Five electrons on a sphere

Five electrons move on a continuous sphere of radius R = 0.2 bohr. In units of R and ħ²/mR², and with angular momenta l, H = Σ½lᵢ² + ΣV over ten pairs, with V = 0.2/r along the chord r. E is the lowest level of symmetry ²P°.

Bounds are rounded outwards (lower ones down, upper ones up); a tiny safety margin can shift even round values. Gaps come from the printed numbers.

Shells l = 0, 1, 2, 3, … have energies 0, 1, 3, 6, … This symmetry first occurs in the configuration s²p³, and has 1, 1, 4, 3, 1, 7, 8, … multiplets at kinetic energies 3, 5, 6, 7, 8, 9, 10, … So r ≤ 2 gives E ≥ 3 + 10 × 0.1 = 4.

In Legendre polynomials 1/r = ΣPₖ and r = 4/3 − (4/5)P₁ − (4/21)P₂ − … By exchange symmetry and angular momentum J, that state and the first of some other symmetries have these numbers of pairs.
pair | J | ⟨1/r⟩ = ⟨P₀⟩ + ⟨P₁⟩ + … | ⟨r⟩ | ²P° | ⁴S° | ²D° | ⁴Pᵉ
s², symmetric | 0 | 1 | 4/3 | 1 | 1 | 1 | 0
sp, antisymmetric | 1 | 1 − 1/3 = 2/3 | 8/5 | 9/2 | 9/2 | 9/2 | 7/2
sp, symmetric | 1 | 1 + 1/3 = 4/3 | 16/15 | 3/2 | 3/2 | 3/2 | 1/2
p², antisymmetric | 1 | 1 + 0 − 1/5 = 4/5 | 48/35 | 3/2 | 3 | 3/2 | 4
p², symmetric | 0 | 1 + 0 + 2/5 = 7/5 | 44/35 | 2/3 | 0 | 0 | 1/3
p², symmetric | 2 | 1 + 0 + 1/25 = 26/25 | 232/175 | 5/6 | 0 | 3/2 | 5/3
For ²P°, first order is 3 + 0.2 × (1.0000 + 3.0000 + 2.0000 + 1.2000 + 0.9333 + 0.8667), so E ≤ 4.801. Bazley's V ≥ Π(ΠV⁻¹Π)⁻¹Π, with Π projecting on this configuration, puts 1/⟨r⟩ for ⟨1/r⟩, giving 3 + 0.2 × (0.7500 + 2.8125 + 1.4063 + 1.0938 + 0.5303 + 0.6286) ≈ 4.444. The untouched levels start at 5, so E ≥ 4.444.

Projecting V + c on all products under a kinetic cut leaves the others above cut − 10c. For example 1/(V + 1.4) ≈ 0.632 − 0.0622P₁ − 0.0501P₂ − 0.0417P₃ − … Against Rayleigh–Ritz there, relative to the Coulomb shift 1.78:
cut | multiplets | c | lower | upper | gap | time
6 | 2 | 0.1 | 4.549 | 4.796 | 14% | 20 ms
7 | 6 | 0.2 | 4.624 | 4.792 | 9.4% | 50 ms
10 | 17 | 0.5 | 4.682 | 4.783 | 5.7% | 0.14 s
12 | 39 | 0.7 | 4.700 | 4.781 | 4.6% | 0.31 s
15 | 81 | 1 | 4.715 | 4.779 | 3.6% | 0.67 s
19 | 163 | 1.4 | 4.727 | 4.777 | 2.8% | 2.0 s
At the last cut c = 0 would give 4.682. Altogether 4.727 ≤ E ≤ 4.777. In the trial state's main configurations, the projected (and trial) state has weight 0.996 (0.994) in s²p³, 0.002 (0.002) in p⁵, 0.001 (0.002) in s²pd² and 0.001 (0.001) in sp³d, and its pairs average P₁ ≈ −0.111 (−0.112), P₂ ≈ −0.005 (−0.007) and P₃ ≈ −0.002 (−0.003).

The same method encloses those other symmetries' lowest levels.
symmetry | first in | first order | lowest level | against E
⁴S° | s²p³ | 3 + 0.2 × (1.0000 + 3.0000 + 2.0000 + 2.4000) ≈ 4.680 | [4.631, 4.666] | 0.061 to 0.146 below
²D° | s²p³ | 3 + 0.2 × (1.0000 + 3.0000 + 2.0000 + 1.2000 + 1.5600) ≈ 4.752 | [4.684, 4.733] | order undecided
⁴Pᵉ | sp⁴ | 4 + 0.2 × (2.3333 + 0.6667 + 3.2000 + 0.4667 + 1.7333) ≈ 5.680 | [5.627, 5.661] | 0.850 to 0.934 above